Weighted clusters for the spin-1 bilinear-biquadratic model on the triangle-decorated triangular lattice, J = (1, 1), b = 1.5

Spins 1 sit on the infinite triangular lattice with an extra site joined to both ends of every bond. Its 2D cell has four sites (A, B1 to B3), and A(1,0) is A shifted by (1,0) cells. Each cell's nine bonds form two symmetry classes:
class 1, J₁ = 1: A–A(1,0), A–A(0,1), A–A(1,−1) (original bonds, making a connected net)
class 2, J₂ = 1: A–B1, A–B1(1,−1), A–B2, A–B2(0,1), A–B3, A–B3(−1,0) (making a connected net)
H = Σ J [Sᵢ·Sⱼ + b (Sᵢ·Sⱼ)²] counts each bond once, with b = 1.5 and ħ = 1. Bound the ground-state energy per site, e.

Bounds are rounded outwards (lower ones down, upper ones up). Unless stated otherwise, gaps and percentages come from the printed numbers.

Let c₁, c₂ be the means of ⟨S·S⟩ over each class and q₁, q₂ those of ⟨(S·S)²⟩ over each class. Then e = 0.75 c₁ + 1.5 c₂ + 1.125 q₁ + 2.25 q₂. One bond has S·S = −2, −1, 1 at total spin 0, 1, 2, with levels 4, 0.5, 2.5. Term by term, e ≥ (9/4) × 0.5 = 1.1250.

Any state bounds e from above. These repeat a unit along the given cell vectors, perhaps with commuting or disjoint gates on top, so that interval arithmetic can evaluate them on the infinite lattice.
optimized unit | repeated by | e ≤
twelve unentangled spins | (1,1) (1,−2) | 3.375 + 10⁻⁶
one 10-site and two 1-site clusters | (1,1) (1,−2) | 3.2447
one 10-site and two 1-site clusters joined by two 3-site gates | (1,1) (1,−2) | 3.1857

For Anderson's cluster bound, spread one cell's total couplings, 3 for c₁, 6 for c₂, 4.5 for q₁ and 9 for q₂, over the matching terms in a cluster, to make an operator W. Averaged over its symmetry copies, ⟨W⟩ = 4e in the ground state, so e ≥ λ/4 for its lowest eigenvalue λ. The weights can be tuned, and other terms added with weights that cancel over equivalent places, since neither changes that average. These are six of 45 clusters tried with tuned weights, each the best trade-off of bound and simplicity in its size range, except III, picked as a weaker contrast:
I, a class-1 triangle with one of its 24 neighbours: A, A(1,0), A(0,1), B2(0,1)
II, B1 with its two neighbours and two further sites: B1, A, A(−1,1), A(−1,0), A(0,1)
III, a class-1 triangle with three of its 24 neighbours: A, A(1,0), A(0,1), B3, B1(1,0), B2(0,1)
IV, A with six of its twelve neighbours: A, B3(−1,0), A(−1,0), A(0,−1), A(−1,1), B1, B2
V, A with seven of its twelve neighbours: A, B3(−1,0), A(−1,0), B3, A(0,−1), A(−1,1), B1, B2
VI, a class-2 bond with eight of its eleven neighbours: A, B1, A(−1,1), B1(1,−1), A(−1,0), A(0,1), B2(0,1), B3(−1,0), B2, B3

The table has certified lower bounds on e, with the number of free weights in brackets. The gap is from a row's best bound to the best trial state's energy, relative to 1.3143, that state's depth below the infinite-temperature energy 4.5.
cluster | sites | bonds by class | equal weights | tuned weights | added pair terms | added four-site terms | gap | seconds
I | 4 | 3+2 | 1.8296 | 2.2090 (2) | none free | none free | 74% | <0.1
II | 5 | 5+2 | 1.9668 | 2.2498 (2) | none free | none free | 71% | 0.2
III | 6 | 3+6 | 2.2255 | none free | none free | none free | 73% | <0.1
IV | 7 | 5+6 | 2.4017 | 2.6032 (10) | 2.6036 (12) | 2.6181 (21) | 43% | 0.7
V | 8 | 5+7 | 2.5362 | 2.7349 (12) | 2.7721 (18) | 2.7787 (33) | 31% | 4
VI | 10 | 5+9 | 2.7072 | 2.8895 (14) | 2.9082 (36) | not run | 21% | 43
On VI, tuned weights close 38% of the gap from 2.7072 and added pair terms 3.9%. The 5 sites of II beat the 6 of III by 0.0243.

Number the sites of VI from 1 to 10. Each row's terms share its weight evenly.
for | terms | equal weight | mean in a ground state of that W | tuned weight
c₁ | 1–3 | 0.6 | −0.227 | 0.97
c₁ | 1–5, 1–6 | 1.2 | −0.223 | 1.94
c₁ | 3–5, 3–6 | 1.2 | −0.181 | 0.09
c₂ | 1–2 | 2/3 | −0.249 | 0.92
c₂ | 1–4 | 2/3 | −0.226 | 1.05
c₂ | 1–7, 1–8 | 4/3 | −0.239 | 1.88
c₂ | 1–9, 1–10 | 4/3 | −0.226 | 2.1
c₂ | 2–3 | 2/3 | −0.774 | 0.03
c₂ | 5–8, 6–7 | 4/3 | −0.879 | 0.02
q₁ | 1–3 | 0.9 | 1.045 | 1.38
q₁ | 1–5, 1–6 | 1.8 | 1.013 | 2.76
q₁ | 3–5, 3–6 | 1.8 | 1.234 | 0.36
q₂ | 1–2 | 1 | 1.022 | 1.37
q₂ | 1–4 | 1 | 1.006 | 1.49
q₂ | 1–7, 1–8 | 2 | 1.008 | 2.78
q₂ | 1–9, 1–10 | 2 | 1.006 | 2.98
q₂ | 2–3 | 1 | 1.018 | 0.11
q₂ | 5–8, 6–7 | 2 | 1.009 | 0.27
Equal weights let c₂ be −0.879 on 5–8 but −0.226 on the equivalent 1–9. Tuning gives these two terms the weights 0.010 and 1.1, and both means become −0.221 in a mixture of the tuned W's lowest states. For total Sᶻ = 0, 1, 2, 3, 4, W's lowest levels are 11.5573, 11.5573, 11.6769, 11.6769, 11.8638, and no other sector goes below the least of them. With these rounded weights, interval Cholesky factorization proves W ≥ 11.5573, so e ≥ 2.8893. The table's 2.8895 comes from a separate certificate, with the weights tuned to seven decimals.

That optimum still tells apart operators that the lattice makes equivalent. Added terms equalize the sets (a), (b) and (c) in turn, each the best of up to four tried, using six of the 22 further free weights.
set | added terms | mean just before its turn | weight
(a) | (S·S)² on 3–9, 3–10 | 1.601 | 0.17
(a) | (S·S)² on 4–5, 4–6 | 1.541 | −0.01
(a) | (S·S)² on 5–7, 6–8 | 1.012 | −0.16
(b) | (S·S)² on 2–5, 2–6 | 2.271 | 0.05
(b) | (S·S)² on 3–7, 3–8 | 2.249 | 0
(b) | (S·S)² on 5–9, 6–10 | 2.031 | −0.05
(c) | (S·S)² on 2–7, 2–8 | 1.061 | −0.07
(c) | (S·S)² on 4–9, 4–10 | 1.206 | 0.07
(c) | (S·S)² on 7–10, 8–9 | 1.050 | 0
The 18 earlier weights are now 0.63, 2.09, 0.28, 1.14, 0.81, 1.53, 2.34, 0.12, 0.06, 1.18, 1.95, 1.37, 1.45, 1.57, 2.6, 2.17, 0.47, 0.74. With this rounding, W ≥ 11.6152, so e ≥ 2.9038, a gain of 0.0145. With unrounded weights, the three steps bring 82%, 10% and 8% of the gain. The table's 2.9082 comes from a separate certificate, with all 36 free weights tuned to seven decimals.

The best lower bound is the table's entry for VI with added pair terms, whose certificate isn't printed. So 2.9082 ≤ e ≤ 3.1857, which is 0.1893 to 0.4668 below the unentangled state's 3.375.
uncertified mean | optimum of cluster VI | best trial state | difference × coefficient in e
c₁ | −0.1874 | −0.0497 | 0.1033
c₂ | −0.2520 | −0.1990 | 0.0795
q₁ | 1.0217 | 1.0843 | 0.0704
q₂ | 1.0122 | 1.0229 | 0.0241
The last column adds up to 0.2773, which differs from cluster VI's gap of 0.2775 owing to rounding.

Retuning cluster V, without added terms, at other values of b gives these bounds, beside its uncertified means:
b | e ≥ | c₁ | c₂ | q₁ | q₂
0 | −1.5715 | −0.40 | −0.85 | 1.43 | 1.74
0.5 | 0.1181 | −0.46 | −0.72 | 1.36 | 1.38
1 | 1.5725 | −0.33 | −0.55 | 1.23 | 1.15
2 | 3.8761 | −0.19 | −0.36 | 1.02 | 1.01
2.5 | 5.0128 | −0.20 | −0.34 | 1.02 | 1.01
3.5 | 7.2811 | −0.21 | −0.33 | 1.01 | 1.00
Used as a trial state at another b, the original ground state has energy e + (0.75 q₁ + 1.5 q₂)(b − 1.5), which can't be below that row's bound. Since e ≤ 3.1857, b = 0.5 gives 0.75 q₁ + 1.5 q₂ ≤ (0.1181 − 3.1857)/(−1) ≤ 3.068.